4 to 39 fermions held together by anharmonic springs

N identical fermions move in the three-dimensional continuum at zero total momentum, with H = Σpᵢ²/2m + Σv(rᵢⱼ) over all pairs and v(r) = r² + r⁴. Units are ħ = m = 1. They have two spin states. Bound the bottom E of the spectrum when these hold 2 + 2, 5 + 5, 6 + 6 or 20 + 19 particles.

Bounds are rounded outwards (lower ones down, upper ones up), with each boson energy in the summary rounded up. Gaps come from the printed numbers.

Pairs. At zero total momentum H is the sum over pairs of ap² + v with a = 2/N (Hall–Post), so an even pair is above that operator's lowest even level, and an odd pair above its lowest odd one. Even pairs outnumber odd ones by at most Σ(column − row) over the Young diagram whose columns are the spin populations.
Stars. H is also half the sum, over each choice of a central particle, of the others moving independently around it in ap² + v with a = 1/(N − 1) (Lévy-Leblond). They must fill its levels by Pauli's rule. Let Fₙ be the sum of the lowest n states; labels such as 1p count the levels within a partial wave. A spin state with n particles then contributes [(N − n)Fₙ + nFₙ₋₁]/2.
Upper bounds come from determinants of oscillator orbitals, the lowest being exp(−r²/2s), filled in the order x, y, z, xx, xy, xz, yy, …. With Q quanta, their internal kinetic energy is (Q + (3/2)(N − 1))/2s, and their potential energy is a sum of Talmi integrals Iₖ, the means of v in the densities r²ᵏ exp(−r²/2s). As v is convex in r², any tangent α + λr² lies below it, and that solvable problem bounds E from the same side (envelope theory).

N = 2 + 2. At a = 1/2 the even and odd levels are at least 3.057 and 5.475. The diagram gives 0, so at least 3 of the 6 pairs are odd, and E ≥ 3 × 3.057 + 3 × 5.475 ≥ 25.59. At a = 1/3 the lowest states are at or above 2.401 (1s) and 4.282 (1p ×3), so E ≥ 2 F₂ + 2 F₁ = 2 × 6.683 + 2 × 2.401 ≥ 18.16. The determinant has Q = 2 and ⟨H⟩ = 3.25/s + (11/4)I₀ + (5/2)I₁ + (3/4)I₂. At s = 0.188, I₀, I₁, … ≈ 1.094, 2.177, 3.543, so ⟨H⟩ ≈ 17.29 + 11.11 and E ≤ 28.40. The tangent at r = 0.956 has α ≈ −0.8353 and λ ≈ 2.828, so E ≥ 6α + 6.5√(8λ) ≥ 25.90.

N = 5 + 5. At a = 1/5 the even and odd levels are at least 1.777 and 3.152. The diagram gives −15, so at least 30 of the 45 pairs are odd, and E ≥ 15 × 1.777 + 30 × 3.152 ≥ 121.2. At a = 1/9 the lowest states are at or above 1.263 (1s), 2.226 (1p ×3) and 3.265 (1d ×5), so E ≥ 5 F₅ + 5 F₄ = 5 × 11.206 + 5 × 7.941 ≥ 95.7. The determinant has Q = 10 and ⟨H⟩ = 11.75/s + (689/64)I₀ + (429/16)I₁ + (23/32)I₂ + (81/16)I₃ + (105/64)I₄. At s = 0.128, I₀, I₁, … ≈ 0.6298, 1.213, 1.928, 2.774, 3.751, so ⟨H⟩ ≈ 91.8 + 60.9 and E ≤ 152.7. The tangent at r = 0.861 has α ≈ −0.5496 and λ ≈ 2.483, so E ≥ 45α + 23.5√(20λ) ≥ 140.8.

N = 6 + 6. At a = 1/6 the even and odd levels are at least 1.597 and 2.828. The diagram gives −24, so at least 45 of the 66 pairs are odd, and E ≥ 21 × 1.597 + 45 × 2.828 ≥ 160.7. At a = 1/11 the lowest states are at or above 1.126 (1s), 1.979 (1p ×3) and 2.898 (1d ×5), so E ≥ 6 F₆ + 6 F₅ = 6 × 12.859 + 6 × 9.961 ≥ 136.9. The determinant has Q = 14 and ⟨H⟩ = 15.25/s + (897/64)I₀ + (609/16)I₁ − (33/32)I₂ + (189/16)I₃ + (201/64)I₄. At s = 0.118, I₀, I₁, … ≈ 0.56286, 1.0773, 1.7032, 2.4405, 3.2891, so ⟨H⟩ ≈ 129.24 + 86.30 and E ≤ 215.6. The tangent at r = 0.85 has α ≈ −0.5220 and λ ≈ 2.445, so E ≥ 66α + 30.5√(24λ) ≥ 199.1.

N = 20 + 19. At a = 2/39 the even and odd levels are at least 0.813 and 1.421. The diagram gives −342, so on average at least 541.5 of the 741 pairs are odd, and E ≥ 199.5 × 0.813 + 541.5 × 1.421 ≥ 931. At a = 1/38 the lowest states are at or above 0.560 (1s), 0.972 (1p ×3), 1.409 (1d ×5), 1.451 (2s), 1.867 (1f ×7) and 1.930 (2p ×3), so E ≥ 9.5 F₂₀ + 20 F₁₉ + 9.5 F₁₈ = 9.5 × 30.831 + 20 × 28.901 + 9.5 × 26.971 ≥ 1127. The determinant has Q = 87 and ⟨H⟩ = 72/s + ⟨V⟩. At s = 0.0702, ⟨H⟩ ≈ 1026 + 709 and E ≤ 1735. The tangent at r = 0.763 has α ≈ −0.3389 and λ ≈ 2.164, so E ≥ 741α + 144√(78λ) ≥ 1619.

Summary. The first bound puts every pair in the even level. The gap is between the best lower bound and the upper one, relative to the trial state's kinetic energy.
N | no Pauli rule | parity | stars | envelope | upper bound | gap
2 + 2 | 18.34 | 25.59 | 18.16 | 25.90 | 28.40 | 14% (envelope)
5 + 5 | 79.9 | 121.2 | 95.7 | 140.8 | 152.7 | 13% (envelope)
6 + 6 | 105.4 | 160.7 | 136.9 | 199.1 | 215.6 | 13% (envelope)
20 + 19 | 602 | 931 | 1127 | 1619 | 1735 | 11% (envelope)
Subtracting the energy of a Gaussian state of as many bosons proves that antisymmetry costs at least 25.90 − 18.45 = 7.45 for N = 4, 140.8 − 80.4 = 60.4 for N = 10, 199.1 − 105.9 = 93.2 for N = 12 and 1619 − 605 = 1014 for N = 39.